Blume–Emery–Griffiths model on the hexagonal lattice of chains, with J₁, J₂, J₄, K₁, h and D

The infinite hexagonal lattice of chains consists of the integer points (x, y, z), with metric R² = 3x² + 3xy + 3y² + 2z². Each site has a spin S = 0 or ±1, and H = Σ J SᵢSⱼ + Σ K Sᵢ²Sⱼ² + Σ D Sᵢ² − Σ h Sᵢ, counting each pair once, with couplings labelled by symmetry class.

class | R² | example | pairs per site
1 | 2 | (0,0,0) to (0,0,1) | 1
2 | 3 | (0,0,0) to (1,0,0) | 3
4 | 8 | (0,0,0) to (0,0,2) | 1

Bound the ground-state energy per site, E₀, for (J₁, J₂, J₄, K₁, h, D) = (5, 2, −2, 2, 15, 2), (5, 2, 1, −2, 3, 7), (6, 4, 1, 3, 8, 5) and (3, 2, 2, 1, 6, 4).

With spatial averages M = ⟨S⟩, Q = ⟨S²⟩, C = ⟨SᵢSⱼ⟩ and X = ⟨Sᵢ²Sⱼ²⟩, the energy per site is E = J₁C₁ + 3J₂C₂ + J₄C₄ + K₁X₁ − hM + DQ. An inequality that holds in every state of a small cluster can be averaged over all the cluster's symmetry images. That makes it a linear constraint on these moments in any configuration, periodic or not. Below, a, b, c, … are the values on a cluster's sites, in order, and brackets give the classes of their pairs. Each step adds a constraint that the last optimum violates, and minimizes E again. The steps were picked from a wider search, with the final certificate known.

For (5, 2, −2, 2, 15, 2), E = −15M + 2Q + 5C₁ + 6C₂ − 2C₄ + 2X₁. Term by term, E ≥ −28 at the moments (M, Q, C₁, C₂, C₄, X₁) = (1, 0, −1, −1, 1, 0).
On the site a (0,0,0), the integer N = a has ⟨N⟩ = M and ⟨N²⟩ = Q, so N(N−1) ≥ 0 gives L₁ = −M + Q ≥ 0. It was −1 at the last optimum; now linear programming gives E ≥ −26 at (1, 1, −1, −1, 1, 0).
On (0,0,0), (0,0,1) [in class 1], (a+b−1)(a+b−2) ≥ 0 gives L₂ = 1 − 3M + Q + C₁ ≥ 0. It was −2; now E ≥ −16 at (1, 1, 1, −1, 1, 0).
On (0,0,0), (1,0,0) [in class 2], (a+b)(a+b−1) ≥ 0 gives L₃ = −M + Q + C₂ ≥ 0. It was −1; now E ≥ −14 at (1/3, 1, −1, −2/3, 1, 0).
On the sites of L₂, (a+b)(a+b−1) ≥ 0 gives L₄ = −M + Q + C₁ ≥ 0. It was −1/3; now E ≥ −13 at (1/2, 1, −1/2, −1/2, 1, 0).
On the sites of L₂, −a² − b² + a²b² ≥ −1 in all 3² states, so L₅ = 1 − 2Q + X₁ ≥ 0. It was −1; now E ≥ −11 at (1/2, 1, −1/2, −1/2, 1, 1).
On the sites of L₂, −a − b + a² + b² + ab − a²b² ≥ 0 in all 3² states, so L₆ = −2M + 2Q + C₁ − X₁ ≥ 0. It was −1/2; now E ≥ −9 at (0, 1, −1, −1, 1, 1).
On the equilateral triangle a (0,0,0), b (1,0,0), c (0,1,0) [all pairs in class 2], (a+b+c−1)(a+b+c−2) ≥ 0 gives L₇ = 2 − 9M + 3Q + 6C₂ ≥ 0. It was −1; now E ≥ −8 at (0, 1, −1, −5/6, 1, 1).
On the sites of L₇, (a+b+c)(a+b+c−1) ≥ 0 gives L₈ = −M + Q + 2C₂ ≥ 0. It was −2/3; now E ≥ −23/3 at (1/3, 2/3, −1/3, −1/6, 1, 1/3).
On (0,0,0), (0,0,2) [in class 4], (a−b)(a−b−1) ≥ 0 gives L₉ = Q − C₄ ≥ 0. It was −1/3; now E ≥ −7 at (1/3, 2/3, −1/3, −1/6, 2/3, 1/3).
The certificate is E + 7 = L₄ + 6L₅ + 4L₆ + (1/2)L₇ + (3/2)L₈ + 2L₉, in which no term is negative. From above, a search of periodic cells suggests S = −1 where 2x − 2y + 3z ≡ 0 mod 6; S = 0 for 1, 5; otherwise S = +1 (6-site cell). Per cell SᵢSⱼ sums to −2 over 6, −3 over 18 and 4 over 6 pairs, which matches the optimum, so E₀ = −7.
Relative to the ordering energy (a uniformly random configuration’s energy minus this one’s), 20/9 + 7 = 83/9, the gap went 228%, 206%, 98%, 76%, 65%, 43%, 22%, 11%, 7.2%, 0, and dropping one constraint reopens it to 1.8% (L₄), 38% (L₅), 16% (L₆), 11% (L₇), 11% (L₈) or 7.2% (L₉). For general couplings the multipliers are (2J₄ + 4K₁ + 2D − 3J₂)/2 on L₄, (2J₁ + 3J₂ − 2J₄ − 2K₁ − 2D)/2 on L₅, (2J₁ + 3J₂ − 2J₄ − 4K₁ − 2D)/2 on L₆, (J₄ + 2K₁ + h + D − 2J₁ − 3J₂)/6 on L₇, (2J₁ + 6J₂ − J₄ − 2K₁ − h − D)/2 on L₈ and −J₄ on L₉. Varying h alone, the proof holds for 12 ≤ h ≤ 18. Below 12 the structure is beaten by S = 0 where 2x − 2y + 3z ≡ 0 mod 6; S = −1 for 4, 5; otherwise S = +1 (6-site cell), with moments (1/6, 5/6, −2/3, −1/3, 5/6, 2/3). Above 18 it is beaten by S = +1 where y + z ≡ 0 mod 2; otherwise S = 0 (2-site cell), with moments (1/2, 1/2, 0, 1/6, 1/2, 0).

For (5, 2, 1, −2, 3, 7), E = −3M + 7Q + 5C₁ + 6C₂ + C₄ − 2X₁. With L₁ to L₉, E ≥ −8 at (−1, 0, −1, −1/2, −1, 1).
On the sites of L₃, (a+b)(a+b+1) ≥ 0 gives L₁₀ = M + Q + C₂ ≥ 0. It was −3/2; now E ≥ −5 at (−1/4, 3/4, −1, −1/2, −1, 1).
On the sites of L₇, (a+b+c)(a+b+c+1) ≥ 0 gives L₁₁ = M + Q + 2C₂ ≥ 0. It was −1/2; now E ≥ −4 at (0, 1, −1, −1/2, −1, 1).
On (0,0,0), (0,0,1), (0,0,2) [ab, bc in class 1; ac in 4], (a+2b+c)(a+2b+c−1) ≥ 0 gives L₁₂ = −2M + 3Q + 4C₁ + C₄ ≥ 0. It was −2; now E ≥ −2 at (0, 1, −1, −1/2, 1, 1).
On the sites of L₇, ab + ac + bc ≥ −1 in all 3³ states, so L₁₃ = 1 + 3C₂ ≥ 0. It was −1/2; now E ≥ −5/3 at (0, 2/3, −1/3, −1/3, −2/3, 1).
On the sites of L₂, a² + b² − 2a²b² ≥ 0 in all 3² states, so L₁₄ = Q − X₁ ≥ 0. It was −1/3; now E ≥ −4/3 at (0, 2/3, −2/3, −1/3, 2/3, 2/3).
The certificate is E + 4/3 = (3/4)L₈ + (1/4)L₉ + (1/4)L₁₁ + (5/4)L₁₂ + (4/3)L₁₃ + 2L₁₄. Take S = −1 where 2x − 2y + 3z ≡ 0, 1 mod 6; S = +1 for 3, 4; otherwise S = 0 (6-site cell). Per cell SᵢSⱼ sums to −4 over 6, −6 over 18 and 4 over 6 pairs, which matches the optimum, so E₀ = −4/3.
Relative to the ordering energy, 34/9 + 4/3 = 46/9, the gap went 130%, 72%, 52%, 13%, 6.5%, 0, and dropping one constraint reopens it to 1.6% (L₁₁), 39% (L₁₂), 13% (L₁₃) or 6.5% (L₁₄). Dropping just L₈ or L₉ costs nothing. For general couplings the multipliers are (2J₄ + 2K₁ + 2h + 2D − 3J₁)/4 on L₈, (J₁ − 4J₄)/4 on L₉, (2J₄ + 2K₁ + 2D − J₁ − 2h)/4 on L₁₁, J₁/4 on L₁₂, (2J₁ + 3J₂ − 2J₄ − 2K₁ − 2D)/3 on L₁₃ and −K₁ on L₁₄. Varying h alone, the proof holds for 3/2 ≤ h ≤ 7/2.

For (6, 4, 1, 3, 8, 5), E = −8M + 5Q + 6C₁ + 12C₂ + C₄ + 3X₁. With L₁ to L₁₄, E ≥ −3 at (0, 1/2, −1/2, −1/4, 1/2, 0).
On the sites of L₂, ab + a²b² ≥ 0 in all 3² states, so L₁₅ = C₁ + X₁ ≥ 0. It was −1/2; now E ≥ −8/3 at (1/6, 5/6, −2/3, −1/3, 1/2, 2/3).
On the straight row a (0,0,−1), b (0,0,0), c (0,0,1), d (0,0,2), add these lines, whose means follow the arrows:
  −(a + d) − 2(b + c) → −6M
  b² + c² → 2Q
  3bc + 2(ab + cd) → 7C₁
  ac + bd → 2C₄
  b²c² → X₁
Over 3⁴ states the least sum is −2, so L₁₆ = 2 − 6M + 2Q + 7C₁ + 2C₄ + X₁ ≥ 0. It was −1/3; now E ≥ −5/2 at (1/6, 5/6, −2/3, −1/3, 2/3, 2/3).
The certificate is E + 5/2 = (1/2)L₄ + (1/2)L₅ + (9/2)L₈ + L₁₃ + 2L₁₅ + (1/2)L₁₆. Take S = 0 where 4x − 4y + 3z ≡ 0, 2 mod 12; S = −1 for 1, 6, 7, 8; otherwise S = +1 (12-site cell). Per cell SᵢSⱼ sums to −8 over 12, −12 over 36 and 8 over 12 pairs, which matches the optimum, so E₀ = −5/2.
Relative to the ordering energy, 14/3 + 5/2 = 43/6, the gap went 7.0%, 2.3%, 0, and dropping one constraint reopens it to 2.3% (L₅), 19% (L₈), 7.0% (L₁₃), 7.0% (L₁₅) or 2.3% (L₁₆). Dropping just L₄ costs nothing. The simpler choice of S = 0 where 2x − 2y + 3z ≡ 0 mod 6; S = −1 for 4, 5; otherwise S = +1 (6-site cell) has moments (1/6, 5/6, −2/3, −1/3, 5/6, 2/3), so the certificate's nonzero term is L₁₆ = 1/3, and it lies (1/2)·(1/3) = 1/6 above the lower bound.

For (3, 2, 2, 1, 6, 4), E = −6M + 4Q + 3C₁ + 6C₂ + 2C₄ + X₁. With L₁ to L₁₆, E ≥ −44/21 at (1/3, 1/3, 4/21, 0, −1, 0).
On the sites of L₁₂, (a+b+c)(a+b+c−1) ≥ 0 gives L₁₇ = −3M + 3Q + 4C₁ + 2C₄ ≥ 0. It was −26/21; now E ≥ −11/8 at (1/3, 1/2, 3/8, −1/12, −1, 0).
On the sites of L₁₂, −2a − b − 2c − b² + ab + 2ac + bc + a²b² + b²c² ≥ −2 in all 3³ states, so L₁₈ = 2 − 5M − Q + 2C₁ + 2C₄ + 2X₁ ≥ 0. It was −17/12; now E ≥ −1 at (0, 2/5, 1/5, −1/5, −1, 0).
On the sites of L₁₆, add:
  −(a + b + c + d) → −4M
  a² + b² + c² + d² → 4Q
  ab + bc + cd → 3C₁
  2(ac + bd) → 4C₄
  a²b² + c²d² − b²c² → X₁
Over 3⁴ states the least sum is 0, so L₁₉ = −4M + 4Q + 3C₁ + 4C₄ + X₁ ≥ 0. It was −9/5; now E ≥ −6/7 at (1/7, 4/7, −1/7, −3/14, −5/14, 1/7).
The certificate is E + 6/7 = (4/7)L₅ + 3L₈ + (4/7)L₁₇ + (1/7)L₁₈ + (1/7)L₁₉. Take S = −1 where x + 2y − z ≡ 0, 3 mod 7; S = 0 for 4, 6; otherwise S = +1 (7-site cell). Per cell SᵢSⱼ sums to −1 over 7, −6 over 21 and −4 over 7 pairs, and the moments are (1/7, 5/7, −1/7, −2/7, −4/7, 3/7), so E₀ = −6/7.
Relative to the ordering energy, 28/9 + 6/7 = 250/63, the gap went 31%, 13%, 3.6%, 0, and dropping one constraint reopens it to 2.7% (L₅), 23% (L₈), 6.4% (L₁₇), 1.9% (L₁₈) or 3.6% (L₁₉). The simpler choice of S = −1 where x − y − z ≡ 0 mod 3; S = +1 for 1; otherwise S = 0 (3-site cell) has moments (0, 2/3, −1/3, −1/3, −1/3, 1/3), so the certificate's nonzero terms are L₁₈ = 2/3 and L₁₉ = 2/3, and it lies (1/7)·(2/3) + (1/7)·(2/3) = 4/21 above the lower bound.

The searches whose results were kept took 0.8 s.